Classical Heisenberg spins on the hexagonal diamond lattice, with J₁, J₁′ and J₂′

The infinite hexagonal diamond lattice has sites (1,0,−1), (0,0,0), (0,0,3), (1,0,4), repeated with periods (1,1,0), (−1,2,0) and (0,0,8), with metric R² = 8x² + 8xy + 8y² + z². Each site has a classical unit vector S in three dimensions, and H = Σ J Sᵢ·Sⱼ, counting each pair once, with couplings labelled by symmetry class.

class | R² | example | pairs per site
1 | 9 | (1,0,−1) to (0,0,0), Δz = ±1 | 3/2
1′ | 9 | (0,0,0) to (0,0,3), Δz = ±3 | 1/2
2′ | 24 | (0,0,0) to (1,0,4), Δz = ±4 | 3

Bound the ground-state energy per site, E₀, for (J₁, J₁′, J₂′) = (3, −1, −2), (5, 5, 1), (−4, 1, −1) and (5, −5, −1).

Decimal bounds are rounded outwards (lower ones down, upper ones up). Gaps come from the printed bounds.

The Luttinger–Tisza method relaxes |S| = 1 on every site to ⟨|S|²⟩ = 1 on average. The energy is then a quadratic form in Fourier modes, so E₀ ≥ min λ(k), where λ is the lowest eigenvalue of Λ = ½ Σ J e^(ik·r), summed over the separations r from one sublattice to another. Here k·r = ux + vy + wz, and the sublattices are those of (0,0,0), (0,0,3), (1,0,4) and (1,0,−1). The nonzero upper entries are
Λ₁₂ = Λ₃₄ = (1/2)J₁′ e^(3iw)
Λ₁₃ = Λ₂₄ = (1/2)J₂′(e^(i(u+4w)) + e^(i(u−4w)) + e^(i(−v+4w)) + e^(i(−v−4w)) + e^(i(−u+v+4w)) + e^(i(−u+v−4w)))
Λ₁₄ = (1/2)J₁(e^(i(u−w)) + e^(i(−v−w)) + e^(i(−u+v−w)))
Λ₂₃ = (1/2)J₁(e^(i(u+w)) + e^(i(−v+w)) + e^(i(−u+v+w)))

Symmetric points of the zone, with some exact eigenvalues, are:
k₁ = (0°, 0°, 0°): (J₁′ − 3J₁ − 6J₂′)/2, (3J₁ − J₁′ − 6J₂′)/2, (6J₂′ − 3J₁ − J₁′)/2, (3J₁ + J₁′ + 6J₂′)/2
k₂ = (0°, 0°, 22.5°)
k₃ = (120°, 0°, 0°): −J₁′/2 (×2), J₁′/2 (×2)
k₄ = (60°, −60°, 0°): (J₁ − J₁′ − 2J₂′)/2, (J₁′ − J₁ − 2J₂′)/2, (2J₂′ − J₁ − J₁′)/2, (J₁ + J₁′ + 2J₂′)/2
k₅ = (120°, 0°, 22.5°): −J₁′/2 (×2), J₁′/2 (×2)
k₆ = (120°, 60°, 22.5°)

For (3, −1, −2), in terms of each class's mean C = ⟨Sᵢ·Sⱼ⟩, the energy per site is E = (9/2)C₁ − (1/2)C₁′ − 6C₂′ ≥ −11. A squared sum of the spins a, b, c, … of a cluster is never negative, and averaging it over the cluster's symmetry images constrains these means. Brackets give the classes of its pairs. Elaborate squares can do better than simple ones, but are listed only where they match the best bound from λ.
On the triangle a (1,0,−1), b (0,0,0), c (0,0,3) [ab in class 1; bc in 1′; ac in 2′], ⟨|2a + b − c|²⟩ = 6 + 4C₁ − 2C₁′ − 4C₂′, so L₁ = 3 + 2C₁ − C₁′ − 2C₂′ ≥ 0. So E + 10 = (1/2)L₁ + (7/2)(1 + C₁) + 5(1 − C₂′) ≥ 0.
In floating point, λ = −10, −4.5277, −1/2, −3, −1/2, −1.5811 at the symmetric points. The least found is −10, at k₁.
Collinear spins at azimuth k·r + φ on the site at r (one φ for each sublattice), with k = (0°, 0°, 0°), φ = (0°, 180°, 0°, 180°), all at polar angle 90° (as whenever none is given), have C = (−1, −1, 1) and E = −10. So E₀ = −10. Relative to the size of the upper bound, the gaps were 10% (bonds) and 0 (squares). The lower bound used only ⟨|S|²⟩ = 1, so it holds for every mode. The uniform mode has eigenvalue −2, so at magnetization M, E ≥ −10 + 8M², and a field h ≥ 16, which adds −hM, saturates the spins.

For (5, 5, 1), E = (15/2)C₁ + (5/2)C₁′ + 3C₂′ ≥ −13.
On the sites of L₁, L₂ = ⟨|a + b + c|²⟩ = 3 + 2C₁ + 2C₁′ + 2C₂′ ≥ 0.
On the sites of L₁, ⟨|2a + b + c|²⟩ = 6 + 4C₁ + 2C₁′ + 4C₂′, so L₃ = 3 + 2C₁ + C₁′ + 2C₂′ ≥ 0. So E + 9 = L₂ + (1/2)L₃ + (9/2)(1 + C₁) ≥ 0.
Here λ = −8, −7.9057, −5/2, −4, −5/2, −3.5355 at the symmetric points. The least found is −65/8, at k = (0°, 0°, 12.8°). A grid of N steps along each reciprocal period misses at most B(2π/N)²/8, where B sums bounds on Λ's second derivatives in those phases. With B = 565/96, the grids N = 8, 64, 8192 (refined only where needed, in interval arithmetic) have the least λ = −8.1199, −8.12494, −65/8, and so prove E₀ ≥ −8.58, −8.1321, −8.1251, in 0.2 s.
Coplanar spins with k = (0°, 0°, 12.8°), φ = (0°, 31°, 180°, −149°) have C = (−0.94997, 0.35184, −0.62660) and E ≤ −8.1249. So −8.1251 ≤ E₀ ≤ −8.1249. The gaps were 60% (bonds), 11% (squares) and 0.0025% (Luttinger–Tisza, all from the grid and rounding).

For (−4, 1, −1), E = −6C₁ + (1/2)C₁′ − 3C₂′ ≥ −19/2.
On the sites of L₁, ⟨|b + c − 2a|²⟩ = 6 − 4C₁ + 2C₁′ − 4C₂′, so L₄ = 3 − 2C₁ + C₁′ − 2C₂′ ≥ 0. So E + 17/2 = (1/2)L₄ + 5(1 − C₁) + 2(1 − C₂′) ≥ 0.
Here λ = −17/2, −6.0208, −1/2, −5/2, −1/2, −2.0616 at the symmetric points. The least found is −17/2, at k₁.
Collinear spins with k = (0°, 0°, 0°), φ = (0°, 0°, 0°, 0°) have C = (1, 1, 1) and E = −17/2. So E₀ = −17/2. The gaps were 12% (bonds) and 0 (squares).

For (5, −5, −1), E = (15/2)C₁ − (5/2)C₁′ − 3C₂′ ≥ −13.
On the sites of L₁, L₅ = ⟨|a + b − c|²⟩ = 3 + 2C₁ − 2C₁′ − 2C₂′ ≥ 0. So E + 9 = (1/2)L₁ + L₅ + (9/2)(1 + C₁) ≥ 0.
Here λ = −8, −7.9057, −5/2, −4, −5/2, −3.5355 at the symmetric points. The least found is −65/8, at k = (0°, 0°, 12.8°). With B = 565/96, the grids N = 8, 64, 8192 have the least λ = −8.1199, −8.12494, −65/8, and so prove E₀ ≥ −8.58, −8.1321, −8.1251, in 0.2 s.
Coplanar spins with k = (0°, 0°, 12.8°), φ = (0°, −149°, 0°, −149°) have C = (−0.94997, −0.35184, 0.62660) and E ≤ −8.1249. So −8.1251 ≤ E₀ ≤ −8.1249. The gaps were 60% (bonds), 11% (squares) and 0.0025% (Luttinger–Tisza, all from the grid and rounding).